Two electrons in an elliptic quantum dot

Two electrons in a trap with frequencies 1 and 3 have the relative Hamiltonian H = p² + ¼[x² + 9y²] + λ/r on ℝ², in oscillator units, with λ = 14. E₁ ≤ E₂ ≤ … are its singlet levels that are odd in x and odd in y.

Bounds, including ρ, are rounded outwards (lower ones down, upper ones up). Gaps come from the printed numbers.

At λ = 0, the levels (i + ½) + 3(j + ½), with i odd and j odd, begin with 6 at (1, 1), 8 at (3, 1), 10 at (5, 1), 12 at (1, 3), 12 at (7, 1), 14 at (3, 3), 14 at (9, 1) and 16 at (5, 3). The tangent 14/r ≥ 21/3.16 − 7r²/3.16³ takes 0.8874 off each squared trap frequency, leaving modes 0.3356 and 2.8483. So E₁ ≥ 11.421 from 6.6456 + 1.5 × 0.3356 + 1.5 × 2.8483 and E₂ ≥ 12.092 from 6.6456 + 3.5 × 0.3356 + 1.5 × 2.8483.

Trial functions are rᵏ sin lθ exp(−0.425r²), with θ the angle from the x axis and |l| ≤ k ≤ D. H sends rᵏ to (l² − k²)rᵏ⁻² + λrᵏ⁻¹ + (1.7k + 1.7)rᵏ + (1.5275 − 2 cos²θ)rᵏ⁺², and between l = 2, 4 and 6, cos²θ has diagonal 1/2, 1/2, 1/2 and couplings 1/4 and 1/4.

Levels rise with λ, and if Eₙ₊₁ ≥ ρ, a state with mean η < ρ and variance σ² proves Eₙ ≥ η − σ²/(ρ − η). So start from E₈ ≥ 16, and raise λ while the Ritz value of E₇ (D = 28) stays under that.
λ | Ritz values just below η | η − σ²/(ρ − η) | from here on
4.75 | 11.91, 13.73, 14.24, 15.58 | 15.9557 − 0.00030/(16 − 15.9557) | E₇ ≥ 15.948
5.5 | 10.47, 12.21, 14.00, 14.56 | 15.8289 − 0.0023/(15.948 − 15.8289) | E₆ ≥ 15.809
8.5 | 10.04, 11.68, 13.35, 15.05 | 15.7522 − (3.8×10⁻⁵)/(15.809 − 15.7522) | E₅ ≥ 15.751
10.25 | 10.70, 12.33, 13.99 | 15.6623 − 0.00066/(15.751 − 15.6623) | E₄ ≥ 15.654

At λ = 14, take ρ = 15.654. On the lowest three Ritz vectors, each negative eigenvalue μ of H − ρ against (H − ρ)² gives one of Lehmann's lower bounds ρ + 1/μ, from E₃ down. E₁'s gap is relative to its Coulomb shift 6.00.
D | functions | E₃ | E₂ | E₁ | σ² for E₁ | gap | time
4 | 4 | [12.14, 20.98] | ≤ 17.645 | ≤ 13.365 | 4.1 | – | 6 ms
6 | 9 | [12.45, 18.82] | [−25.66, 15.52] | ≤ 12.526 | 2.4 | – | 8 ms
8 | 16 | [12.87, 17.23] | [11.23, 14.50] | ≤ 12.181 | 1.2 | – | 8 ms
12 | 36 | [13.65, 15.75] | [11.99, 13.77] | ≤ 12.015 | 0.16 | – | 20 ms
16 | 64 | [13.75, 15.36] | [12.56, 13.66] | [11.992, 12.003] | 0.0086 | 0.18% | 30 ms
24 | 144 | [15.282, 15.295] | [13.64785, 13.64799] | [12.0020155, 12.0020171] | 5.6×10⁻⁶ | 2.7×10⁻⁵% | 90 ms
32 | 256 | [15.2940449, 15.2940548] | [13.647972626, 13.647972682] | [12.002016931, 12.002016932] | 1.5×10⁻⁹ | 1.7×10⁻⁸% | 0.20 s
For E₁ alone, ρ = 12.092 would have served too. E₁'s trial state has weights 0.3222, 0.4023, 0.1967, 0.0610, 0.0144, 0.0028, 0.0005 in l = 2, 4, 6, 8, 10, 12, 14, and under 0.0001 in each other l.